Replacing the long-range repulsion in the anion of p-benzoquinone by a short-range lower bound

The neutral parent is C₆H₄O₂, with the SMILES O=C1C=CC(=O)C=C1. Its eight heavy atoms, numbered in that order, have one π orbital each, and the eight bonds are 1–2–3–4–5–6, 7–8, 2–8 and 5–7. The Hamiltonian is H = −t Σ hᵢⱼ + Σ εᵢnᵢ + U Σ nᵢ↑nᵢ↓ + Σ Vᵢⱼ(nᵢ − 1)(nⱼ − 1), where hᵢⱼ = Σσ (c†ᵢσ cⱼσ + h.c.) hops along a bond. Here t = 2.4 eV and U = 11.26 eV. The site energy εᵢ is −4 eV on oxygens 1 and 6, and 0 elsewhere. The geometry is idealized as flat, with bonds of 1.4 Å, regular rings and radial bonds from the rings. The last sum has each pair of atoms once. At r Å apart, Vᵢⱼ is Ohno's form U/√(1 + (Ur/14.4)²) rounded to 0.01 eV, which at the shortest distances gives 7.59 eV at 1.40 Å, 5.25 eV at 2.425 Å and 4.68 eV at 2.80 Å.

E₀ is the lowest energy of this finite Pariser–Parr–Pople model with nine π electrons. How much of the repulsion can a short-range model keep, while staying below it as an operator?

Bounds are rounded outwards (lower ones down, upper ones up), and the uniform repulsion W is rounded down. Errors come from the printed numbers.

Up to one-body terms the repulsion is ½Σᵢⱼ Vᵢⱼnᵢnⱼ, with Vᵢᵢ = U. Its rows for inequivalent atoms are:
atom 1: 11.26, 7.59, 5.25, 3.67, 3.28, 2.51, 3.67, 5.25
atom 2: 7.59, 11.26, 7.59, 5.25, 4.68, 3.28, 5.25, 7.59
atom 3: 5.25, 7.59, 11.26, 7.59, 5.25, 3.67, 4.68, 5.25

Put xᵢ = nᵢ − ρᵢ, with ρ = (1.65, 0.79, 1.03, 1.03, 0.79, 1.65, 1.03, 1.03) rounded from the symmetry-averaged density of H's numerical ground state, so that Σxᵢ = 0; all eigenvalues below are on such neutral vectors. If V − W is positive semidefinite on them, dropping ½x·(V − W)x can only lower the energy. This is Onsager's argument, and it leaves the repulsion W and a one-body potential. The simpler model's ground state, tried in the full H, also gives an upper bound. A uniform on-site W can be as large as V's least eigenvalue, 1.782 eV, whose charge pattern is (0.12, −0.47, 0.37, −0.37, 0.47, −0.12, −0.37, 0.37). With W = 1.78 eV, the dropped term's mean in H's numerical ground state is spread over V's eigenvectors as follows.

eigenvalue v | ⟨x²⟩ along it | ½(v − 1.78)⟨x²⟩
1.782 | 0.8233 | 0.001
2.597 | 0.5495 | 0.224
3.100 | 0.6353 | 0.419
4.125 | 0.4394 | 0.515
6.880 | 0.2192 | 0.559
8.920 | 0.1720 | 0.614
13.663 | 0.1491 | 0.886

A small semidefinite program then chooses, for each of three ranges, a W that is positive semidefinite on neutral vectors and makes that mean nearly least, and V − W ⪰ 0 is checked exactly after rounding. The table has one entry of each symmetry class where some W isn't 0.

atom or pair | V | W on-site | W up to one bond | W up to two bonds
1 | 11.26 | 5.83 | 4.37 | 8.27
2 | 11.26 | 0.19 | 1.44 | 6.40
3 | 11.26 | 2.51 | 6.01 | 6.57
1–2 | 7.59 | 0 | −0.43 | 4.03
2–3 | 7.59 | 0 | 0.63 | 2.99
3–4 | 7.59 | 0 | 2.91 | 2.91
1–3 | 5.25 | 0 | 0 | 1.62
2–4 | 5.25 | 0 | 0 | 0.63
3–8 | 5.25 | 0 | 0 | 0.57

Each interacting model's energy is certified by Cholesky factorization in every spin sector, in about 2.5 s. The best determinant found gives −18.614 eV, which is 0.704 eV above the last row's upper bound. Errors are measured from that bound, as shares of this correlation energy.

W | largest eigenvalue of V − W | dropped term's mean in H's state | Σ⟨nᵢ↑nᵢ↓⟩ in the simpler model | E₀ ≥ | E₀ ≤ | lower bound's error
none (Hartree) | 13.66 | 5.878 | 2.57 | −26.099 | −17.945 | 963%
uniform on-site | 11.88 | 3.218 | 2.47 | −22.961 | −18.706 | 517%
on-site | 11.02 | 2.318 | 2.50 | −21.933 | −18.901 | 371%
up to one bond | 10.65 | 0.946 | 2.43 | −20.414 | −19.100 | 156%
up to two bonds | 0.69 | 0.252 | 2.45 | −19.576 | −19.313 | 37%
all of V | 0.00 | 0.000 | 2.46 | −19.319 | −19.318 | –

Cutting V off in the fluctuations x, while keeping the one-body potential, isn't safe. Taking U alone or U and the bonds' Vᵢⱼ as W leaves least eigenvalues of −9.48 and −10.21 eV in V − W, and gives energies of about −11.148 and −25.748 eV, the first of which is above E₀.